Temple and Schur bounds for Fe₅ as a 5-site fragment of the face-centred cubic lattice

Sites 1, 2, 3, 5 are Fe²⁺ (s = 2); site 4 is Fe³⁺ (s = 5/2). H = Σ J Sᵢ·Sⱼ over 5 bonds (model values, cm⁻¹):
J = 24 on 2–4
J = 10 on 1–4, 3–4
J = 8 on 4–5
J = 2 on 1–3
Bound E(S), the lowest energy of total spin S, and find the ground state's spin.

Bounds are rounded outwards (lower ones down, upper ones up), and the squared elements w and the terms of Schur's sum are rounded up. Errors and differences come from the printed numbers.

With S(…) summing spins, H is H₀ = 2 S₁·S₃ + 10 S(1,2,3,5)·S₄ plus V = 14 S₂·S₄ − 2 S₄·S₅. If S(1,3), S(1,3,5) and S(1,2,3,5) have spins a, b and c, H₀ has Kambe's levels ε = a(a+1) − 5 c(c+1) + 5 S(S+1) − 55.75. Piece by piece,
  14 S₂·S₄ ≥ −14×2×(5/2 + 1) = −98
  −2 S₄·S₅ ≥ −2×(5/2)×2 = −10
So V ≥ −98 − 10 = −108.

By Weyl, a sector's nth level is at least its nth ε − 108; ρ is this bound for n = 2. Its first Kambe state has ⟨H⟩ = η ≥ E, where each bond of V adds J × projection factors × the dot product of the groups it joins. V's squared elements w to other states follow from 6j symbols, and only nonzero ones are listed. Temple gives E ≥ η − Σw/(ρ − η) if η < ρ. The Schur complement gives E ≥ L if L < ρ and Σ w/(ε − 108 − L) ≤ η − L.

S = 11/2, 52 multiplets: (a, b, c) = (4, 6, 8) at ε = −217, (3, 5, 7) at −145, (4, 5, 7) at −137, (4, 6, 7) at −137, …
  η = −217 + 14×(1/4)×(−45/2) − 2×(1/4)×(−45/2) = −284.5, and ρ = −253.
  To (4, 5, 7) at −137: w = 2²×187/72 < 10.39
  To (4, 6, 7) at −137: w = (3×14 + 2)²×187/576 < 628.6
  Temple: E ≥ −284.5 − 638.99/31.5 ≥ −304.79.
  Schur: L = −296.83 works, as 10.39/51.83 + 628.6/51.83 ≤ 0.201 + 12.129 = 12.33 ≤ 12.33.

S = 9/2, 67 multiplets: (a, b, c) = (3, 5, 7) at ε = −200, (4, 5, 7) at −192, (4, 6, 7) at −192, (2, 4, 6) at −136, …
  η = −200 + 14×(2/7)×(−20) − 2×(2/7)×(−20) = −1880/7, between −268.572 and −268.571, and ρ = −300.
  To (3, 4, 6) at −130: w = 2²×405/182 < 8.902
  To (3, 5, 6) at −130: w = (5×14 + 2×2)²×135/1274 < 580.3
  Temple fails, as η ≥ ρ.
  Schur: L = −300.01 works, as 8.902/62.01 + 580.3/62.01 ≤ 0.144 + 9.359 = 9.503 ≤ 31.438. Only L < ρ stops L from rising, although V doesn't couple the first state to the second.

S = 7/2, 76 multiplets: (a, b, c) = (2, 4, 6) at ε = −181, (3, 4, 6) at −175, (3, 5, 6) at −175, (4, 4, 6) at −167, …
  η = −181 + 14×(1/3)×(−35/2) − 2×(1/3)×(−35/2) = −251, and ρ = −283.
  To (2, 3, 5) at −121: w = 2²×455/264 < 6.894
  To (2, 4, 5) at −121: w = (2×14 + 2)²×455/792 < 517.1
  Temple fails, as η ≥ ρ.
  Schur: L = −283.01 works, as 6.894/54.01 + 517.1/54.01 ≤ 0.128 + 9.575 = 9.703 ≤ 32.01. Only L < ρ stops L from rising, although V doesn't couple the first state to the second.

Diagonalization certifies −290.074 ≤ E(11/2) ≤ −290.073. Errors from that upper end, relative to η − E ≈ −284.5 + 290.073 = 5.573, with Schur and Ritz keeping the lowest Kambe states exactly:
  Weyl: ≥ −325 (627%)
  Temple: ≥ −304.79 (264%)
  1 to 2 states: ≥ −296.83 (121%), ≤ −284.5 (100%)
  4 to 5 states: ≥ −290.45 (6.8%), ≤ −289.67 (7.2%)
  10 to 16 states: ≥ −290.087 (0.25%), ≤ −290.052 (0.38%)
Second-order perturbation theory, −284.5 − 10.39/80 − 628.6/80 ≈ −292.49, is too low by 43% of η − E.

For other spins Weyl gives E(5/2) ≥ −268 from (1, 3, 5), E(13/2) ≥ −260 from (4, 6, 8), E(3/2) ≥ −245 from (0, 2, 4), and no less for the rest. That leaves S = 9/2 and 11/2 open. With every sector diagonalized, E(11/2) ≤ −290.073 and any other spin has E ≥ −274.302, so 11/2 is lowest, by at least 15.771 cm⁻¹.